Completing the square for He₄H⁸⁺ as a piece of the face-centred cubic lattice

Nuclei 1–5, of charges 2, 2, 1, 2, 2, are fixed at (0,1,0), (0,1,2), (1,1,1), (2,0,1) and (2,2,1), in units of 1.5/√2. An electron in ℝ³, at distances r₁, …, r₅ from them, has H = −½Δ − 2/r₁ − 2/r₂ − 1/r₃ − 2/r₄ − 2/r₅ in atomic units. We bound its ground energy E from below by an inequality that holds point by point.

Bounds are rounded outwards (lower ones down, upper ones up). Gaps, and the percentages of them closed, come from the printed numbers.

For any real vector field F, ‖∇ψ + Fψ‖² ≥ 0 shows that E is at least the infimum of W = V + ½div F − ½|F|², V being H's potential. With unit vectors uᵢ pointing away from the nuclei, div uᵢ = 2/rᵢ. So F = 2u₁ + 2u₂ + u₃ + 2u₄ + 2u₅ cancels V exactly, but reaches |F| = 9 far away and proves only E ≥ −40.5.

The point group D₂d makes the sites within {1,2,4,5} equivalent. The distances are
site | to 1 | to 2 | to 3 | to 4 | to 5
1 | 0 | 2.12 | 1.5 | 2.60 | 2.60
3 | 1.5 | 1.5 | 0 | 1.5 | 1.5

Keep those cusps but let F = Σ fᵢuᵢ weaken with tᵢ = rᵢ/(rᵢ + 1.5). Then V + ½div F = Σ [(fᵢ − Zᵢ)/rᵢ + ½uᵢ·∇fᵢ], Zᵢ being the charges. Tuning the coefficients, and then searching among round ones nearby, gives
f₁ = 2 − 4.3t₁ − 5.5t₁² + 1.9t₁t₂ + 2.2t₁t₃ + 1.3t₁(t₄+t₅),
f₃ = 1 + 0.2t₃ − 0.7t₃² + 1.7t₃(t₁+t₂+t₄+t₅),
and the others by symmetry. Far away every t is 1, so Σ fᵢ = 4×(−1.1) + 7.3 = 2.9 and W = −4.205. At some nearer points, in floating point, with W from the two rounded columns before it:
point | all tᵢ | all fᵢ | V + ½div F | ½F² | W
midway 1–3 | 0.33 0.53 0.33 0.57 0.57 | 1.03 −0.30 2.12 −0.56 −0.56 | −5.473 | 0.019 | −5.492
midway 1–2 | 0.41 0.41 0.41 0.61 0.61 | 0.64 0.64 2.41 −0.77 −0.77 | −5.050 | 0.537 | −5.587
midway 1–4 | 0.46 0.57 0.33 0.46 0.57 | 0.29 −0.55 2.16 0.29 −0.55 | −5.061 | 0.888 | −5.949
1.5 beyond 1, seen from the centroid | 0.50 0.69 0.67 0.73 0.73 | 0.81 −0.62 3.82 −0.83 −0.83 | −2.163 | 3.130 | −5.293
At a nucleus W stays finite, but can depend on the direction of approach: −5.54 ± 0.59 at 1 and −6.03 at 3. The lowest value that a search finds is −6.136, at the distances 0.54, 2.2, 1.7, 3.0, 2.6 from the nuclei. Points prove nothing between them, so interval arithmetic covers space, up to symmetry, with about 70000 boxes, and proves W ≥ −6.14 in all of them and beyond. Hence E ≥ −6.14.

W is concave in the coefficients, so tuning them is a convex problem. The proved floors below come from unrounded coefficients, tuned with a penalty on their size and a margin far away to spare boxes; the last column is the optimum without those, on sample points and uncertified. If ten million boxes give no proof, the penalty is raised, and the table counts only the last try. Gaps are measured from the top of −5.8672 ≤ E ≤ −5.8583, which 18 Sturmian shells give in 2.5 s.
terms in fᵢ | coefficients | E ≥ | gap/(−E) | boxes | time | optimum
tᵢ | 2 | −8.83 | 51% | 2000 | 0.5 s | −8.77
up to tᵢ² | 4 | −7.1 | 21% | 600000 | 1.1 s | −7.06
up to tᵢ⁴ | 8 | −6.5 | 11% | 60000 | 0.4 s | −6.48
up to tᵢ², tᵢtⱼ | 8 | −6.08 | 3.8% | 1000000 | 3.4 s | −6.07
up to tᵢ³, tᵢtⱼ | 10 | −6.05 | 3.3% | 1000000 | 3.5 s | −6.04
up to tᵢ⁴, tᵢtⱼ, tᵢ²tⱼ, tᵢtⱼ² | 20 | −5.99 | 2.2% | 5000000 | 17 s | −5.91

From the optimum −7.06, two more powers of tᵢ close 48% of the gap, and the products tᵢtⱼ instead close 82%. Leaving out one product and its symmetric partners lowers the optimum −6.07 to −6.17 for t₁t₃ (1.5 apart), but widens the fourth row's optimal gap by under a fifth for t₁t₂ (2.12 apart) or t₁t₄ (2.60 apart).